Bounds from concavity in the Hubbard model on a chain with triangles, four-rings and five sites per cell at n = 13/10

Spin-½ electrons move on an infinite one-dimensional lattice with sites A, B, C, D and E in each cell. Each cell's bonds, with the far end's cell offset in brackets, are of four types:
  α: A–B, B–D
  β: A–C, A–E, C–D, D–E
  γ: C–E
  δ: A–D(1)
Coordination numbers are 4 for A and D, 2 for B, and 3 for C and E.

  H = −Σ_bonds t T_ij + Σ_sites U d_i,

with T_ij = Σ_σ (c†_iσ c_jσ + h.c.), n_i = n_i↑ + n_i↓ and d_i = n_i↑ n_i↓. Here t = 1 and U = 4. There are n = 13/10 electrons per site, or 13/2 per cell, and e is the ground-state energy per site. What do energy bounds at other values of U prove about w = ⟨∂H/∂U⟩ per site, in any ground state at U = 4?

Bounds on e and w are rounded outwards (lower ones down, upper ones up). Gaps come from the printed numbers.

Here w = 0.4⟨d_i on A and D⟩ + 0.2⟨d_i on B⟩ + 0.4⟨d_i on C and E⟩, averaged over equivalent terms. The ground state at U = 4 is a trial state at any other U, so e(U) ≤ e(4) + (U − 4)w. A lower bound at a larger U therefore limits w from below, and one at a smaller U from above.

Lower bounds come from Anderson's argument. In a symmetry-averaged state equivalent terms have equal means, so one cell of H − μ Σ n_i has the same mean as any cluster operator h with the same total coefficient for each type of term. That mean is at least the lowest level of h over all particle numbers, or the sum of these if several clusters share h. The equivalent sites are A ~ D and C ~ E. The coefficients are optimized on the sites A0 B0 C0 E0 (I) and A0 B0 D0 D1 (II), and then on A0 B0 A1 B1 C1 D1 E1 D2, there with T_ij and S_i·S_j allowed on further pairs (S_i the spin at i), in 10 s a point. Sites are named by position, so B1 is site B of cell 1. Upper bounds are from matrix-product states of bond dimension up to 56. The gap between the two is given relative to the energy that the upper bound gains over uncorrelated sites, filled at random so as to minimize just the on-site terms.

At U = 4, with sites numbered from 1 as listed, the coefficients on four sites, at μ = 4.42, round to
  h on I = −0.36 T_12 − 4(T_13 + T_14)/2 − T_34 + 4.56 d_1 − 0.17 d_2 + 8(d_3 + d_4)/2 − 4.95 n_1 + 0.12 n_2 − 8.84(n_3 + n_4)/2.
  h on II = −1.02 T_12 − 0.62 T_23 − T_14 + 2.55 d_1 − 0.1 d_3 + 0.99 d_4 + 4.17 d_2 − 2.65 n_1 − 0.12 n_3 − 1.12 n_4 − 4.54 n_2.
With 0, 1, 2, … electrons the lowest levels are about 0.00, −8.03, −14.90, −17.38, −17.751, −17.759, −17.762, −16.96, −14.95 on I; 0.00, −5.09, −8.68, −10.30, −11.335, −11.332, −11.327, −10.57, −9.25 on II. The proved minima give e ≥ [−17.7622 − 11.3350 + 4.42 × 6.5]/5 ≥ −0.074. A separate certificate, not shown, has less rounded coefficients, and its own minima over all particle numbers give −0.073.

At U = 8, the coefficients on four sites, at μ = 8.1, round to
  h on I = −0.63 T_12 − 4(T_13 + T_14)/2 − T_34 + 7.47 d_1 + 1.4 d_2 + 16(d_3 + d_4)/2 − 7.67 n_1 − 1.73 n_2 − 16.2(n_3 + n_4)/2.
  h on II = −0.8 T_12 − 0.57 T_23 − T_14 + 5.05 d_1 + 1.05 d_3 + 2.43 d_4 + 6.6 d_2 − 4.99 n_1 − 1.07 n_3 − 2.47 n_4 − 6.37 n_2.
The levels are about 0.00, −11.32, −21.03, −26.48, −28.43, −29.535, −29.532, −28.63, −26.33 on I; 0.00, −6.83, −12.18, −14.98, −16.48, −16.830, −16.827, −16.08, −14.67 on II. The proved minima give e ≥ [−29.5346 − 16.8300 + 8.1 × 6.5]/5 ≥ 1.257.

The table's other lower bounds, including all those on 8 sites, come from separate certificates that are not shown. Unless stated otherwise, what follows uses the better lower bound in each row.
U | lower bound, 4 sites | lower bound, 8 sites | upper bound | uncorrelated sites | gap
0 | −1.631 | −1.271 | – | – | –
1 | −1.210 | −0.871 | – | – | –
2 | −0.811 | −0.494 | −0.449 | 0.600 | 4.3%
3 | −0.432 | −0.134 | – | – | –
4 | −0.073 | 0.212 | 0.254 | 1.200 | 4.4%
6 | 0.608 | 0.877 | – | – | –
8 | 1.257 | 1.518 | 1.556 | 2.400 | 4.5%
12 | 2.515 | 2.764 | – | – | –
16 | 3.748 | 3.988 | – | – | –

The chords from U = 4 are:
  to 0: w ≤ (0.254 + 1.271)/4 ≤ 0.382
  to 1: w ≤ (0.254 + 0.871)/3 ≤ 0.375
  to 2: w ≤ (0.254 + 0.494)/2 ≤ 0.374
  to 3: w ≤ (0.254 + 0.134) ≤ 0.388
  to 6: w ≥ (0.877 − 0.254)/2 ≥ 0.311
  to 8: w ≥ (1.518 − 0.254)/4 ≥ 0.316
  to 12: w ≥ (2.764 − 0.254)/8 ≥ 0.313
  to 16: w ≥ (3.988 − 0.254)/12 ≥ 0.311
So 0.316 ≤ w ≤ 0.374, from U = 8 and 2. The trial state has 0.340 (uncertified). With four sites the range is 0.291 to 0.472. The short chord to 6 is not the best, and over so small a step the gap 0.042 amounts to 0.021 in w.

At U = 2 the best chords go to 6 and 0: w ≥ (0.877 + 0.449)/4 ≥ 0.331 and w ≤ (−0.449 + 1.271)/2 ≤ 0.411, against 0.366 in the trial state.
At U = 8 the best chords go to 16 and 4: w ≥ (3.988 − 1.556)/8 ≥ 0.304 and w ≤ (1.556 − 0.212)/4 ≤ 0.336, against 0.315 in the trial state.
These two ranges overlap, so they do not prove that w changes at all. Concavity also fills in the table: e(5) is at least the average of 0.212 and 0.877, so at least 0.544, and at most 0.254 + 1 × (0.374) ≤ 0.628.